How small can Es⁴⁴⁺ be?

The einsteinium ion Es⁴⁴⁺ has 55 electrons and a fixed nucleus, with H = Σᵢ(−½∇ᵢ² − 99/rᵢ) + W (continuum, nonrelativistic, atomic units), where W sums 1/rᵢⱼ over 1485 pairs. What do bounds on energies prove about ⟨Σrᵢ⟩, ⟨Σrᵢ²⟩ and ⟨Σ1/rᵢ²⟩ in an exact ground state, of energy E?

Bounds are rounded outwards (lower ones down, upper ones up), as are the two percentages that pin ⟨Σ1/rᵢ²⟩. The gap and percentages come from the printed numbers.

The Hartree–Fock determinant [Kr] 4d¹⁰ 4f⁹ ⁶H° gives E ≤ −29418. So for an observable A and any number t, a lower bound L on H + tA gives, in the ground state, t⟨A⟩ ≥ L − E ≥ L + 29418. Smearing the 55 electrons to Gaussians of width s lowers their repulsion, and their difference from a screening charge (charges q shaped like exp(−r²/a²)) has a positive Coulomb energy. Dropping that square gives Onsager's inequality W ≥ Σᵢu(rᵢ) − D, with u(r) = maxₛ[Σq erf(r/√(a² + s²))/r − 1/(√(2π)s)] and D = ΣΣqq′/√(π(a² + a′²)). That leaves independent electrons, whose lowest levels we add up. At t = 0, (q, a) = (1.8, 0.015), (5.3, 0.041), (16, 0.1), (32, 0.26) gives D ≤ 7455.86 (the unrounded sum of self-energies near 86.2, 273, 1021, 1571 and cross terms near 247, 321, 250, 885, 727, 2074). At a few radii, with one term for each Gaussian and the smeared electron's self-energy last, adding the terms as rounded:

r | best s | u(r) | screened charge 99 − ru
0.01 | 0.011 | 100 + 138 + 179 + 139 − 36 = 520 | 93.8
0.02 | 0.013 | 76 + 130 + 177 + 138 − 31 = 490 | 89.2
0.05 | 0.022 | 35.7 + 92.4 + 163.3 + 136.7 − 18.1 = 410.0 | 78.5
0.1 | 0.035 | 18.0 + 52.5 + 130.9 + 131.3 − 11.4 = 321.3 | 66.9
0.2 | 0.062 | 9.0 + 26.5 + 78.7 + 113.6 − 6.4 = 221.4 | 54.7
0.5 | 0.16 | 3.60 + 10.60 + 31.99 + 62.68 − 2.49 = 106.38 | 45.8

Lower bounds on the filled levels of −½∇² − 99/r + u are 1s² −4397.10, 2s² −834.43, 2p⁶ −813.38, 3s² −265.27, 3p⁶ −254.53, 3d¹⁰ −234.04, 4s² −112.90, 4p⁶ −107.74, 4d¹⁰ −98.05, 4f⁹ −84.97, so E ≥ −22358.93 − 7455.86 ≥ −29815. That gap, 397 or 1.3% of the upper bound's size, gets divided by t, so t can't be small, while a large t distorts the atom.

The virial theorem puts the kinetic energy at T ≤ 29815. Hardy's inequality gives ⟨Σ1/rᵢ²⟩ ≤ 8T ≤ 238520. Filling oscillator shells, 2 × 1.5 + 6 × 2.5 + 12 × 3.5 + 20 × 4.5 + 15 × 5.5 = 232.5, gives ⟨Σrᵢ²⟩ ≥ 232.5²/2T ≥ 0.90. Filling hydrogenic ones gives ⟨Σ1/rᵢ⟩ ≤ 2√((2/2 + 8/8 + 18/18 + 27/32)T) ≤ 678, so ⟨Σrᵢ⟩ ≥ 55²/678 ≥ 4.4. Adding tA to the one-electron potential, and refitting the screening, gives, around the best t:

A | t | L | ⟨A⟩
Σ1/rᵢ² | −0.015 | −30654 | ≤ 82400
Σ1/rᵢ² | −0.03 | −31621 | ≤ 73434
Σ1/rᵢ² | −0.07 | −35269 | ≤ 83586
Σ1/rᵢ² | 0.02 | −28849 | ≥ 28450
Σ1/rᵢ² | 0.05 | −27635 | ≥ 35660
Σ1/rᵢ² | 0.1 | −26032 | ≥ 33860
Σrᵢ | 200 | −27763 | ≥ 8.2
Σrᵢ | 500 | −24977 | ≥ 8.8
Σrᵢ | 1000 | −20822 | ≥ 8.5
Σrᵢ² | 500 | −28532 | ≥ 1.77
Σrᵢ² | 1000 | −27491 | ≥ 1.92
Σrᵢ² | 2000 | −25785 | ≥ 1.81

With the term 1000r², (q, a) = (1.4, 0.014), (5.2, 0.037), (11.7, 0.088), (36.4, 0.19) gives D ≤ 8584.44 and, per electron, the lower bounds 1s² −4359.36, 2s² −796.21, 2p⁶ −775.19, 3s² −216.07, 3p⁶ −206.84, 3d¹⁰ −189.94, 4s² −18.38, 4p⁶ −15.81, 4d¹⁰ −12.61, 4f⁹ −12.56, so H + tA ≥ −18905.62 − 8584.44 ≥ −27491. Hence ⟨Σrᵢ²⟩ ≥ (−27491 + 29418)/1000 ≥ 1.92.

With the term 500r, (q, a) = (1.6, 0.014), (5.1, 0.039), (14.2, 0.089), (34.3, 0.2) gives D ≤ 8725.51 and, per electron, the lower bounds 1s² −4343.55, 2s² −763.88, 2p⁶ −746.19, 3s² −164.93, 3p⁶ −157.28, 3d¹⁰ −143.65, 4s² 37.45, 4p⁶ 39.94, 4d¹⁰ 43.35, 4f⁹ 44.75, so H + tA ≥ −16251.25 − 8725.51 ≥ −24977. Hence ⟨Σrᵢ⟩ ≥ (−24977 + 29418)/500 ≥ 8.8.

The term −0.03/r² lowers the effective l of s states to √(¼ − 0.06) − ½ = −0.064. Then (q, a) = (1.6, 0.013), (5.7, 0.039), (15.1, 0.099), (32.4, 0.25) gives D ≤ 7551.33 and, per electron, the lower bounds 1s² −5076.37, 2s² −906.00, 2p⁶ −832.05, 3s² −281.61, 3p⁶ −258.41, 3d¹⁰ −235.61, 4s² −118.03, 4p⁶ −109.06, 4d¹⁰ −98.61, 4f⁹ −85.11, so H + tA ≥ −24069.33 − 7551.33 ≥ −31621. Hence ⟨Σ1/rᵢ²⟩ ≤ (−31621 + 29418)/(−0.03) ≤ 73434.

For comparison, per electron in the determinant's (not canonical) orbitals:

subshell | ⟨1/r²⟩ | ⟨r⟩ | ⟨r²⟩
1s | 19418 | 0.0153 | 0.000311
2s | 2217 | 0.0637 | 0.00474
2p | 741 | 0.0536 | 0.00348
3s | 533 | 0.157 | 0.0279
3p | 178 | 0.148 | 0.0254
3d | 105 | 0.128 | 0.0190
4s | 162 | 0.319 | 0.114
4p | 54.0 | 0.316 | 0.113
4d | 31.0 | 0.306 | 0.107
4f | 20.0 | 0.281 | 0.0899
sum over all 55 | 52038 | 11.1 | 3.21

So ⟨Σ1/rᵢ²⟩, of which 1s supplies 75%, is pinned between 68% and 142% of the determinant's value. The bound on ⟨Σrᵢ⟩ reaches 79% (from T alone, 40%), and that on ⟨Σrᵢ²⟩, of which 4d supplies 33%, reaches 60% (from T alone, 28%). Neither gets an upper bound, since for t < 0 the energy is unbounded below.